Ground-state bootstrap of a double well coupled to two harmonic modes

On the whole of ℝ³, with ħ = 1, H = ½(p_x² + p_y² + p_z²) + V and
  V = 0.5(x² − 1)² − x + 0.5(y − x²/4)² + 2(z − x²/4)².
Bound the ground energy E₀ on both sides.

Bounds, including derived ones, are rounded outwards (lower ones down, upper ones up). Widths, growth factors and percentages come from the printed numbers, and keep two significant digits.

Expanded, V = 0.65625x⁴ − 0.25x²y − x²z − x² + 0.5y² + 2z² − x + 0.5. The partial derivatives of V are
  V_x = 2.625x³ − 0.5xy − 2xz − 2x − 1
  V_y = −0.25x² + y
  V_z = −x² + 4z
Stationarity, ⟨[H, O]⟩ = 0, gives
  O = xp_x: ⟨p_x²⟩ = 2.625⟨x⁴⟩ − 0.5⟨x²y⟩ − 2⟨x²z⟩ − 2⟨x²⟩ − ⟨x⟩
  O = yp_y: ⟨p_y²⟩ = −0.25⟨x²y⟩ + ⟨y²⟩
  O = zp_z: ⟨p_z²⟩ = −⟨x²z⟩ + 4⟨z²⟩
  O = p_x: 2.625⟨x³⟩ − 0.5⟨xy⟩ − 2⟨xz⟩ − 2⟨x⟩ − 1 = 0
  O = p_y: −0.25⟨x²⟩ + ⟨y⟩ = 0
So E₀ = ⟨ε⟩, with ε = 1.96875x⁴ − 0.625x²y − 2.5x²z − 2x² + y² + 4z² − 1.5x + 0.5.

Every state has ⟨O†O⟩ ≥ 0, and the ground state also has ⟨O†[H, O]⟩ ≥ 0, as O cannot lower its energy. For O = ∂_x + W, with a polynomial W, these are ⟨P⟩ ≥ 0 and ⟨N⟩ ≥ 0, where
  P = xV_x + W² − W_x, N = ½V_xx − 2WV_x + 0.5|∇W|², and likewise in the other variables.

From below:
  O = ∂_x − 0.957 + 0.068x − 0.079y − 0.192z + 0.992x²: P₁ = 3.609064x⁴ + 0.134912x³ − 0.656736x²y − 2.380928x²z − 3.894064x² − 0.010744xy − 0.026112xz + 0.006241y² + 0.030336yz + 0.036864z² − 3.114152x + 0.151206y + 0.367488z + 0.847849
  O = ∂_y − 0.076 + 0.006x + 0.997y − 0.005z − 0.174x²: P₂ = 0.030276x⁴ − 0.002088x³ − 0.596956x²y + 0.00174x²z + 0.026484x² + 0.011964xy − 0.00006xz + 1.994009y² − 0.00997yz + 0.000025z² − 0.000912x − 0.151544y + 0.00076z − 0.991224
  O = ∂_z − 0.092 + 0.007x − 0.005y + 1.99z − 0.408x²: P₃ = 0.166464x⁴ − 0.005712x³ + 0.00408x²y − 2.62384x²z + 0.075121x² − 0.00007xy + 0.02786xz + 0.000025y² − 0.0199yz + 7.9601z² − 0.001288x + 0.00092y − 0.36616z − 1.981536
  ε − 0.5P₁ − 0.499P₂ − 0.5P₃ + 0.001V_y = 0.065878276x⁴ − 0.063558088x³ − 0.000790956x²y + 0.00151574x²z − 0.103994016x² − 0.000563036xy − 0.00084406xz + 0.001856509y² − 0.00024297yz + 0.001505525z² + 0.058175088x + 0.000557456y − 0.00104324z + 1.561464276
This equals 1.504 + vᵀGv, where the positive pivots of G's Gaussian elimination show that it is a sum of squares:
  v = (z, y, x², x, 1), G = [0.001505525, −0.000121485, 0.00075787, −0.00042203, −0.00052162; −0.000121485, 0.001856509, −0.000395478, −0.000281518, 0.000278728; 0.00075787, −0.000395478, 0.065878276, −0.031779044, −0.06; −0.00042203, −0.000281518, −0.031779044, 0.016005984, 0.029087544; −0.00052162, 0.000278728, −0.06, 0.029087544, 0.057464276], pivots ≈ 0.0015, 0.0018, 0.065, 5.5×10⁻⁴, 0.0028
Hence E₀ ≥ 1.504.

Give weight 1 to x and weight 2 to y, z and each momentum. Both conditions, for all O up to a total weight, and stationarity, for products of two such O, form a semidefinite program in the moments. Its least and greatest ⟨H⟩ bound E₀, and its duals are checked exactly. The width between the bounds is relative to the zero-point energy, E₀ − min V ≈ 2.70.

constraints | free moments | lower | upper | width | seconds
⟨V⟩ with position moments only | 13 | −1.1035 | none | — | 0.01
weight 2, without ⟨O†[H, O]⟩ ≥ 0 | 9 | 1.509 | none | — | 0.02
weight 2 (8 operators) | 10 | 1.509 | 2.49 | 0.36 | 0.03
weight 3 (14 operators) | 28 | 1.580 | 1.661 | 0.030 | 0.08
weight 4 (35 operators) | 60 | 1.5916336 | 1.591645 | 4.2×10⁻⁶ | 0.9
weight 5 (56 operators) | 136 | 1.59163477 | 1.59163483 | 2.2×10⁻⁸ | 6

Trial states give E₀ ≤ 1.642 (Hartree product) and E₀ ≤ 1.59163480 (24 oscillator states a variable). The bootstrap's upper bound passes the first at weight 4.

With constraints left out at weight 4, each bound's distance from the opposite end of the best interval, [1.59163477, 1.59163480], grows by the factor in brackets:

restriction | lower | upper
no O above weight 2 mixes variables | 1.5870 (×3900) | 1.613 (×2100)
⟨O†O⟩ only without momenta | 1.551 (×34000) | 1.606 (×1400)
⟨O†[H, O]⟩ ≥ 0 only to weight 3, stationarity kept | 1.5840 (×6400) | 1.637 (×4400)
⟨O†O⟩ only to weight 3 | 1.59147 (×140) | 1.5927 (×100)
no O of weight 4 acts on x | 1.5820 (×8000) | 1.636 (×4300)

The same constraints bound other means. The further columns are uncertified.

mean of | certified at weight 4 | a loose optimum at weight 2, without ⟨O†[H, O]⟩ ≥ 0 | Hartree product state
x | [0.85107, 0.85112] | 0.24 | 0.84
y | [0.25498, 0.25499] | 0.25 | 0.25
z | [0.25498, 0.25499] | 0.25 | 0.25
x² | [1.01992, 1.01996] | 1.02 | 0.99
y² | [0.57534, 0.57535] | 0.57 | 0.56
z² | [0.33213, 0.33214] | 0.32 | 0.31
xy | [0.25477, 0.25479] | 0.14 | 0.21
yz | [0.07781, 0.07782] | 0.073 | 0.061
xz | [0.27163, 0.27164] | 0.15 | 0.21

The variance of y is at least 0.51, so the dipole sum rule makes its polarizability at least 4 × 0.51² ≥ 1.040. A Gaussian with variances 0.22, 0.5 and 0.25, centred at (0.88, 0.25, 0.25), gives E₀ ≤ 1.699, above the best upper bound by 4.0% of the zero-point energy. The harmonic approximation min V + ½Σω, with min V ≈ −1.103 and ω ≈ 0.97, 1.72, 3.06, gives 1.772, which is provably too high.